Electron capture from He⁺ (n = 3) into Cl¹⁶⁺ (n = 16)

An electron in ℝ³ has H = −½Δ − 17/r_A − 2/r_B in atomic units, with A and B fixed R apart. In ξ = (r_A+r_B)/R and η = (r_B−r_A)/R, the level 17vπ of ClHe¹⁸⁺ has axial angular momentum m = 1, no node in ξ and 15 nodes in η, and 18wπ has one more in η (the names are those of the united atom). How close do their energies E come for 37 ≤ R ≤ 50?

Bounds are rounded outwards (lower ones down, upper ones up). Percentages and the tables' bounds on the gap come from the printed numbers.

A's n = 16 parabolic state with n₁ = 0, n₂ = 14 has E ≈ −0.5645 − 2/R − 672/(17R²) − 815.8/R³, and B's n = 3 state with n₂ = 1 has E ≈ −2/9 − 17/R − 153/(4R²) + 153/(4R³). To order 1/R these uncertified curves meet at 15/(1577/4608) = 43.8, and with all their terms at 42.4. Their combinations have 14 + 1 = 15 or 16 nodes in η.

With E = −2p²/R², 2r_Ar_B(H−E) is the sum of X = −∂(ξ²−1)∂ + 1/(ξ²−1) + p²(ξ²−1) − 19Rξ on ξ > 1 and Y = −∂(1−η²)∂ + 1/(1−η²) + p²(1−η²) − 15Rη on |η| < 1. Both levels use X's lowest eigenvalue α, with Y's 16th or 17th β. Those never coincide, so 17vπ and 18wπ can't cross. As α + β grows with p and vanishes at a level, the level is above a trial energy exactly when α + β > 0 there. On Laguerre and Legendre series, X and Y are diagonal plus a sum of squares. Dropping the squares beyond a cut gives exact floors under α and β, and zeroing the coefficients beyond it gives ceilings.
At R = 41.9 and p = 24, 17vπ has α ≤ −738 and β ≤ 734, so α + β ≤ −4, and 18wπ has α ≥ −738.1 and β ≥ 739.2, so α + β ≥ 1.1. In Y, 576.0(1−η²) − 628.5η crests at η = −0.55 with the value 747.4, 14.3 above 17vπ's β ≈ 733.1, so the electron has to tunnel from B to A.

At 41.9, cuts at N Laguerre and L Legendre terms give:
N | L | 17vπ | 18wπ | apart by at least | time
3 | 29 | [−1.16, −0.64] | [−1.03, −0.60] | overlap | 20 ms
3 | 32 | [−0.912, −0.656] | [−0.908, −0.628] | overlap | 30 ms
4 | 35 | [−0.740, −0.659] | [−0.672, −0.647] | overlap | 40 ms
4 | 38 | [−0.6670, −0.6625] | [−0.6553, −0.6529] | 0.0072 | 40 ms
4 | 41 | [−0.66356, −0.66327] | [−0.65388, −0.65354] | 0.00939 | 40 ms
5 | 45 | [−0.66332, −0.66331] | [−0.65357, −0.65356] | 0.00974 | 40 ms

From 37 to 50 the two trade places. The last column has each one's probability (uncertified) of being on B's side of the crest in Y's potential.
R | 17vπ | 18wπ | gap ≤ | on B
37 | [−0.721, −0.720] | [−0.683, −0.682] | 0.039 | 0.76, 0.23
38 | [−0.708, −0.707] | [−0.677, −0.676] | 0.032 | 0.76, 0.23
41 | [−0.672, −0.671] | [−0.661, −0.660] | 0.012 | 0.52, 0.44
41.9 | [−0.663311, −0.663310] | [−0.653565, −0.653564] | 0.00975 | 0.27, 0.68
43 | [−0.657, −0.656] | [−0.644, −0.643] | 0.014 | 0.07, 0.88
45 | [−0.648, −0.647] | [−0.625, −0.624] | 0.024 | 0.01, 0.95
50 | [−0.633, −0.632] | [−0.581, −0.580] | 0.053 | <0.01, 0.94

A table says nothing between its rows, but the product RE falls as R grows, by the virial theorem. So on a stretch [x, y] the gap is at least (y × 18wπ's floor at y − x × 17vπ's ceiling at x)/y. For instance,
on [46.4, 50], (46.4×0.642 − 50×0.581)/50 ≥ 0.0147;
on [44.4, 46.4], (44.4×0.649 − 46.4×0.611)/46.4 ≥ 0.0100;
on [43.3, 44.4], (43.3×0.654 − 44.4×0.63)/44.4 ≥ 0.00779;
on [42.09, 42.6], (42.09×0.6618 − 42.6×0.6475)/42.6 ≥ 0.00637;
on [41.63, 42.09], (41.63×0.6655 − 42.09×0.652)/42.09 ≥ 0.00622;
on [41.09, 41.63], (41.09×0.6706 − 41.63×0.6557)/41.63 ≥ 0.00620;
on [38.9, 40.29], (38.9×0.696 − 40.29×0.665)/40.29 ≥ 0.00698;
on [37, 38.9], (37×0.72 − 38.9×0.673)/38.9 ≥ 0.0118.
10 stretches prove a gap of at least 0.00500, 25 stretches (1.1 s) prove 0.00900, and 55 stretches (2.6 s) prove 0.00960. So the least gap is in [0.00960, 0.00975], which fixes it to 1.6%; its top end is 4.4% of He⁺'s n = 3 binding energy.

The slopes of the two series differ by 15/R² − 2.56/R³ − 2562/R⁴ = 0.00768 at R = 41.9. With that, Landau–Zener theory (no bound) gives even odds of capture in one passage at the radial speed π(0.00975)²/(2 ln 2 × 0.00768) = 0.028.